Ground-state bootstrap of a circuit of five Josephson junctions on three islands

Superconducting islands 1, 2 and 3 and the ground, 0, are joined by the junctions 1–2 (two pairs at a time), 1–3 (area 0.5, flux phase π), 2–0, 2–3 (area 0.75, two pairs at a time, flux phase π) and 3–0. A junction of the default area, 1, has capacitance C and Josephson energy 0.5, in units of e²/2C. H = 4nᵀc⁻¹n + V, where c is the capacitance matrix in units of C, nⱼ = −i ∂/∂φⱼ counts Cooper pairs, with no cut-off, and
  V = −0.5 cos φ₂ − 0.5 cos φ₃ + 0.25 cos(φ₁ − φ₃) − 0.5 cos(2φ₁ − 2φ₂) + 0.375 cos(2φ₂ − 2φ₃).
Bound the ground energy E₀ on both sides.

Bounds, including derived ones, are rounded outwards (lower ones down, upper ones up). Gaps and growth factors come from the printed numbers.

Here c = [1.5, −1, −0.5; −1, 2.75, −0.75; −0.5, −0.75, 2.25], so the charging energy is (90n₁² + 84n₁n₂ + 68n₁n₃ + 50n₂² + 52n₂n₃ + 50n₃²)/19. The ground state is invariant under (φ₁, φ₂, φ₃) → (−φ₁, −φ₂, −φ₃). For an angle θ, write i[H, θ] = 2κm with [θ, m] = i, and V′ = i[m, V]. The stationarity of m sin tθ is the recursion 2κt⟨m cos tθ m⟩ = ⟨V′ sin tθ⟩ − ½κt³⟨cos tθ⟩. For instance, at t = 1:
  θ = 2φ₁ − 2φ₂: κ = 224/19, m = (6n₁ − n₂ + n₃)/14, V′ = (−2 sin φ₂ + 2 sin φ₃ − 5 sin(φ₁ − φ₃) + 28 sin(2φ₁ − 2φ₂) + 6 sin(2φ₂ − 2φ₃))/56
    ⟨m cos θ m⟩ = (532 + 38⟨cos(2φ₁ − φ₂)⟩ − 114⟨cos(2φ₁ − 2φ₃)⟩ − 12544⟨cos(2φ₁ − 2φ₂)⟩ − 95⟨cos(φ₁ − 2φ₂ + φ₃)⟩ − 38⟨cos(2φ₁ − 2φ₂ + φ₃)⟩ + 38⟨cos(2φ₁ − 2φ₂ − φ₃)⟩ − 38⟨cos(2φ₁ − 3φ₂)⟩ + 95⟨cos(3φ₁ − 2φ₂ − φ₃)⟩ − 532⟨cos(4φ₁ − 4φ₂)⟩ + 114⟨cos(2φ₁ − 4φ₂ + 2φ₃)⟩)/50176
  θ = φ₁ − φ₃: κ = 72/19, m = (7n₁ + 2n₂ − 2n₃)/9, V′ = (4 sin φ₂ − 4 sin φ₃ − 9 sin(φ₁ − φ₃) + 20 sin(2φ₁ − 2φ₂) − 12 sin(2φ₂ − 2φ₃))/36
    ⟨m cos θ m⟩ = (−171 + 76⟨cos φ₁⟩ − 2592⟨cos(φ₁ − φ₃)⟩ − 76⟨cos(φ₁ + φ₂ − φ₃)⟩ − 76⟨cos(φ₁ − 2φ₃)⟩ + 76⟨cos(φ₁ − φ₂ − φ₃)⟩ + 171⟨cos(2φ₁ − 2φ₃)⟩ + 152⟨cos(φ₁ − 2φ₂ + φ₃)⟩ − 380⟨cos(3φ₁ − 2φ₂ − φ₃)⟩ + 228⟨cos(φ₁ + 2φ₂ − 3φ₃)⟩)/10368

For a real periodic F, H is the local energy ε = (H exp F)/exp F plus a positive form in the operators ∂ⱼ − ∂ⱼF. Take
  F = 0.17 cos φ₂ + 0.17 cos φ₃ − 0.06 cos(φ₁ − φ₃) + 0.04 cos(2φ₁ − 2φ₂) − 0.03 cos(2φ₂ − 2φ₃)
  ∂₁F = 0.06 sin(φ₁ − φ₃) − 0.08 sin(2φ₁ − 2φ₂)
  ∂₂F = −0.17 sin φ₂ + 0.08 sin(2φ₁ − 2φ₂) + 0.06 sin(2φ₂ − 2φ₃)
  ∂₃F = −0.17 sin φ₃ − 0.06 sin(φ₁ − φ₃) − 0.06 sin(2φ₂ − 2φ₃)
  ε = (−18402 + 1632 cos φ₁ − 10000 cos φ₂ − 10000 cos φ₃ + 4300 cos(φ₁ − φ₃) + 7225 cos 2φ₂ + 7514 cos(φ₂ + φ₃) − 7514 cos(φ₂ − φ₃) + 7225 cos 2φ₃ − 1088 cos(2φ₁ − φ₂) − 1632 cos(φ₁ + φ₂ − φ₃) − 1632 cos(φ₁ − 2φ₃) + 1632 cos(φ₁ − φ₂ − φ₃) + 2448 cos(2φ₂ − φ₃) + 2448 cos(φ₂ − 2φ₃) + 2064 cos(2φ₁ − 2φ₃) − 5400 cos(2φ₁ − 2φ₂) + 768 cos(φ₁ − 2φ₂ + φ₃) + 13650 cos(2φ₂ − 2φ₃) + 1088 cos(2φ₁ − 2φ₂ + φ₃) − 1088 cos(2φ₁ − 2φ₂ − φ₃) + 1088 cos(2φ₁ − 3φ₂) − 2448 cos(3φ₂ − 2φ₃) − 2448 cos(2φ₂ − 3φ₃) − 1920 cos(3φ₁ − 2φ₂ − φ₃) + 1152 cos(φ₁ + 2φ₂ − 3φ₃) + 1792 cos(4φ₁ − 4φ₂) − 768 cos(2φ₁ − 4φ₂ + 2φ₃) + 864 cos(4φ₂ − 4φ₃))/190000
A sum of squares proves ε ≥ −0.29, so E₀ ≥ −0.29.

At level L, an operator O combines products of up to L of V's exponentials, and of up to L − 1 with one nⱼ. Every state has ⟨O†O⟩ ≥ 0, and the ground state is stationary and has ⟨O†[H, O]⟩ ≥ 0 too. The least and greatest ⟨H⟩ that they allow bound E₀, by exactly checked semidefinite duals. The gap is from the lower bound to the best trial energy, relative to the energy gained from V, −E₀ ≈ 0.120.

L | operators | lower, from ⟨O†O⟩ alone | lower | upper | gap | seconds
1 | 14 | −0.2816 | −0.1515 | none | 0.26 | 0.1
2 | 90 | −0.1210 | −0.119797 | 3.7392 | 5.1×10⁻⁴ | 61

Trial states give E₀ ≤ −0.0937 (a product state) and E₀ ≤ −0.119736 (all |nⱼ| ≤ 9). The bootstrap's upper bound can't pass about 0.90, the ground energy with n shifted by (0.5, 0, 0), whose commutators are the same. With constraints left out at level 2:

restriction | lower | distance from the best trial energy grows by
⟨O†[H, O]⟩ ≥ 0 only at level 1, stationarity kept | −0.12063 | ×15
no product of two exponentials | −0.1239 | ×68
no new operator uses φ₃ | −0.1231 | ×55

The constraints bound other means too. The last two columns are uncertified.

mean of | certified at level 2, with ⟨H⟩ ≤ the trial energy | an optimum of ⟨O†O⟩ ≥ 0 at level 1 | product state
cos(2φ₁ − 2φ₂) | [0.04221, 0.04246] | 0.095 | 0 within 10⁻⁴
cos(φ₁ − φ₃) | [−0.0664, −0.0653] | −0.14 | −0.0018
cos φ₂ | [0.1846, 0.1880] | 0.37 | 0.18
cos(2φ₂ − 2φ₃) | [−0.03722, −0.03630] | −0.16 | 0.00016

O = −sin φ₂ + sin φ₃ has zero mean, ⟨O[H, O]⟩ ≤ 2.569 and ⟨O²⟩ ≥ 0.965, so E₁ − E₀ ≤ 2.663 (diagonalization gives 2.162). Second-order perturbation theory gives −0.12081, which is provably too low.